A two-dimensional donor in a disc with a magnetic field and a Robin wall: local-energy bounds

In effective atomic units, H = ½(−i∇ + A)² − 1/r acts in the 2D continuum region r < 8, with ∂ψ/∂r = −0.25ψ at r = 8. The vector potential A_φ = 0.025r describes a uniform field B = 0.05. States go as e^(imφ). Bound E, the lowest level with m = 1, from both sides. Levels are counted within that sector.

Bounds are rounded outwards (lower ones down, upper ones up). Gaps come from the printed numbers.

Here ½(m/r + A_φ)² = 0.5/r² + 0.025 + 0.0003125r².

Put r = 8x and write the radial function as r f(x). On 0 < x < 1,
  Hf = [−25x f″ − 75f′ − (400 − 80x − 64x³)f]/(3200x).
The boundary condition is f′(1) = −3f(1). If f > 0 inside, E lies between the extremes of the local energy e = Hf/f (Barta). For e to stay finite, f needs f′(0) = −(16/3)f(0) (the cusp).

For f = a₀ + a₁x + a₂x² that means 16a₀ + 3a₁ = 0 and 3a₀ + 4a₁ + 5a₂ = 0, so f = 3 − 16x + 11x². It has a zero between 0 and 1/2, since f(1/2) = −9/4, and gives no bound.

Degree 7 allows:
  f = 150 − 800x + 2070x² − 3303x³ + 3419x⁴ − 2238x⁵ + 841x⁶ − 138x⁷,
  f′ = −800 + 4140x − 9909x² + 13676x³ − 11190x⁴ + 5046x⁵ − 966x⁶,
  f″ = 4140 − 19818x + 41028x² − 44760x³ + 25230x⁴ − 5796x⁵,
  3200x·Hf = −82000x + 346625x² − 555000x³ + 275210x⁴ + 292000x⁵ − 509482x⁶ + 341296x⁷ − 154272x⁸ + 53824x⁹ − 8832x¹⁰,
  e = (−82000 + 346625x − 555000x² + 275210x³ + 292000x⁴ − 509482x⁵ + 341296x⁶ − 154272x⁷ + 53824x⁸ − 8832x⁹)/(480000 − 2560000x + 6624000x² − 10569600x³ + 10940800x⁴ − 7161600x⁵ + 2691200x⁶ − 441600x⁷).
Expand both polynomials in x^j(1 − x)^(9 − j):
j | numerator | denominator | ratio
0 | −82000 | 480000 | −0.1708
1 | −391375 | 1760000 | −0.2224
2 | −734000 | 3424000 | −0.2144
3 | −792290 | 4438400 | −0.1785
4 | −632740 | 3747200 | −0.1689
5 | −414582 | 2118400 | −0.1957
6 | −174432 | 860800 | −0.2026
7 | −40626 | 230400 | −0.1763
8 | −7500 | 38400 | −0.1953
9 | −631 | 3200 | −0.1972
The denominators are positive, so f has no other zero and e is a weighted mean of the ratios. Rows 1 and 4, rounded outwards, prove −0.2224 ≤ E ≤ −0.1688. Subdivision sharpens that to −0.2003 ≤ E ≤ −0.1708, with e least near x = 0.29.

The next level in the sector is Δ ≈ 0.181 higher. Polynomials fitted to flatten e about a numerical solution's energy, checked exactly, give:
degree | lower | upper | gap/Δ | seconds
4 | −5.5 | 0.0 | 30 | 0.008
6 | −0.211 | −0.168 | 0.24 | 0.01
8 | −0.1960 | −0.1940 | 0.011 | 0.01
10 | −0.195059 | −0.195013 | 2.5e-4 | 0.02
13 | −0.195035990 | −0.195035895 | 5.2e-7 | 0.03

At E ≈ −0.1950 the eigenfunction's series begins 1 − 5.33x + 14.2x² − 25.1x³ + 33.5x⁴ − 35.9x⁵, and f/150 begins 1 − 5.33x + 13.8x² − 22.0x³ + 22.8x⁴ − 14.9x⁵. The printed f of degree 7 has ⟨r⟩ ≈ 3.021, against 2.984 for the eigenfunction (both uncertified). Its bounds are 0.16 Δ apart, while its mean energy is only 2.4e-4 Δ above E (from unrounded values).

Local-energy bounds on the same level with ∂ψ/∂r = −σψ at r = 8:
σ | lower | upper
0 | −0.19722 | −0.19721
0.1 | −0.19611 | −0.19610
1 | −0.19305 | −0.19304
∞ (ψ = 0) | −0.19126 | −0.19125